The head of the 3 ← 0 band of ⁷Li¹²C

For the ⁴Σ⁻ state of ⁷Li¹²C, with electron spin ignored, let ρ = r/(1.888 Å) > 0 be the scaled bond length and z = 1 − 1/ρ. At rotational quantum number J, in cm⁻¹,

H_J = 1.068(−d²/dρ² + J(J + 1)/ρ²) + V, V = 114700z² − 55000z³ − 78000z⁴ − 18000z⁵ + 390000z⁶.

The constant B = 1.068 belongs to the reduced mass 4.4274 u. V was fitted to CCSD(T)/def2-TZVPP energies from 1.53 to 2.57 Å (rms error 3 cm⁻¹ about its unrounded minimum) and made to keep a single well outside that range; the rounded numbers define H_J.

Its eigenvalues are E(v, J), v = 0, 1, …. The R branch has lines R(J) = E(3, J + 1) − E(0, J). Find a J at which they stop rising and turn back, and prove it. All claims are about this model, not about experiment.

Bounds, including derived ones, are rounded outwards (lower ones down, upper ones up). Widths come from the rounded bounds, not all of which are printed.

An uncertified grid solution has rotational constants B₀ = 1.06075 and B₃ = 1.01757. With m = J + 1 the lines are then near 2026.25 + 2.07832m − 0.04318m², highest at J ≈ 23.1. The centrifugal term −4Dm³, with D = 1.068²/114700 = 9.94×10⁻⁶, moves this to 22.3, and the grid's own lines peak at J = 22. A proof needs opposite signs for

R(22) − R(21) = E(3, 23) − E(3, 22) − E(0, 22) + E(0, 21),
R(23) − R(22) = E(3, 24) − E(3, 23) − E(0, 23) + E(0, 22).

Upper bounds alone decide neither. Sharp lower bounds up to v = 3 need a rough one on v = 4. Sturm's theorem gives V ≥ 88400z² on z < 1. This Kratzer potential has the exact levels 88400·(1 − g/n²), with g = 88400/1.068 = 82771.5356 and n = v + ½ + √(g + (J + ½)²). Hence E(4, 21) ≥ 3170.4 (n = 293.002661), E(4, 22) ≥ 3214.7 (n = 293.078907), E(4, 23) ≥ 3261.1 (n = 293.158597) and E(4, 24) ≥ 3309.3 (n = 293.241728).

At J = 23, the 4 functions ρ^(323 + k) exp(−316ρ), k = 0, 1, 2, 3, have Ritz values θ = 931.0464, 1610.7707, 2278.4096, 2934.1741, rounded up. The residuals (H − θᵢ)φᵢ of the Ritz vectors have the Gram matrix

G ≈ [14.3856, −60.9623, −1.63987, −7.82401; −60.9623, 267.441, −73.4397, 72.7918; −1.63987, −73.4397, 724.744, −220.083; −7.82401, 72.7918, −220.083, 1350.19].

The distances to 3261.1 are d = 2330.05, 1650.33, 982.690, 326.926. Lehmann's lower bounds are the eigenvalues of the matrix form of Temple's formula,

θᵢδᵢⱼ − Gᵢⱼ/√(dᵢdⱼ) ≈ [931.0402, 0.0311, 0.0011, 0.0090; 0.0311, 1610.6086, 0.0577, −0.0991; 0.0011, 0.0577, 2277.6720, 0.3883; 0.0090, −0.0991, 0.3883, 2930.0441],

namely E(0, 23) ≥ 931.0401, E(1, 23) ≥ 1610.6085, E(2, 23) ≥ 2277.6717 and E(3, 23) ≥ 2930.0443.

The table's first two rows take their upper bounds from ρ^323 to ρ^326, times exp(−316ρ), and each later row adds one power at either end. Widths of enclosures are relative to 2B = 2.136, the spacing of lines near the band's origin. Bounds that are not printed are kept to 7 decimals. Lehmann's times leave out optimizing the Kratzer potential and the exponents.

lower bounds | width of E(0, 23) | width of E(3, 23) | R(22) − R(21) | R(23) − R(22) | time
Kratzer | 1950% | 12000% | [−299, 300] | [−299, 299] | 200 ms
Lehmann, 4 functions | 0.29% | 193% | [−4.1, 4.3] | [−4.4, 4.3] | 20 ms
Lehmann, 6 functions | 0.00044% | 182% | [−3.9, 4.1] | [−3.9, 3.9] | 30 ms
Lehmann, 8 functions | 4.7×10⁻⁶% | 0.16% | [0.0771, 0.0842] | [−0.0139, −0.0070] | 30 ms
Lehmann, 10 functions | 4.7×10⁻⁶% | 0.026% | [0.0799, 0.0811] | [−0.0112, −0.0099] | 40 ms
Lehmann, 12 functions | 4.7×10⁻⁶% | 5.1×10⁻⁵% | [0.0805462, 0.0805485] | [−0.0105283, −0.0105258] | 50 ms

Both signs are first decided with 8 functions. The last row gives

J | E(0, J) | E(3, J + 1) | R(J)
21 | [836.4753928, 836.4753929] | [2887.1554464, 2887.1554474] | [2050.6800535, 2050.6800546]
22 | [882.7274529, 882.7274530] | [2933.4880538, 2933.4880549] | [2050.7606008, 2050.7606020]
23 | [931.0410384, 931.0410385] | [2981.7911122, 2981.7911134] | [2050.7500737, 2050.7500750]

So the R branch of ⁷Li¹²C turns back at J = 22, about 24.5 cm⁻¹ above the band's origin. The rigid estimate 23.1 is 1 line too late, and the corrected one, 22.3, names the right line.

Gaps and ratios use the printed bounds unless stated. Intermediate decimals and uncertified values are each rounded from full precision.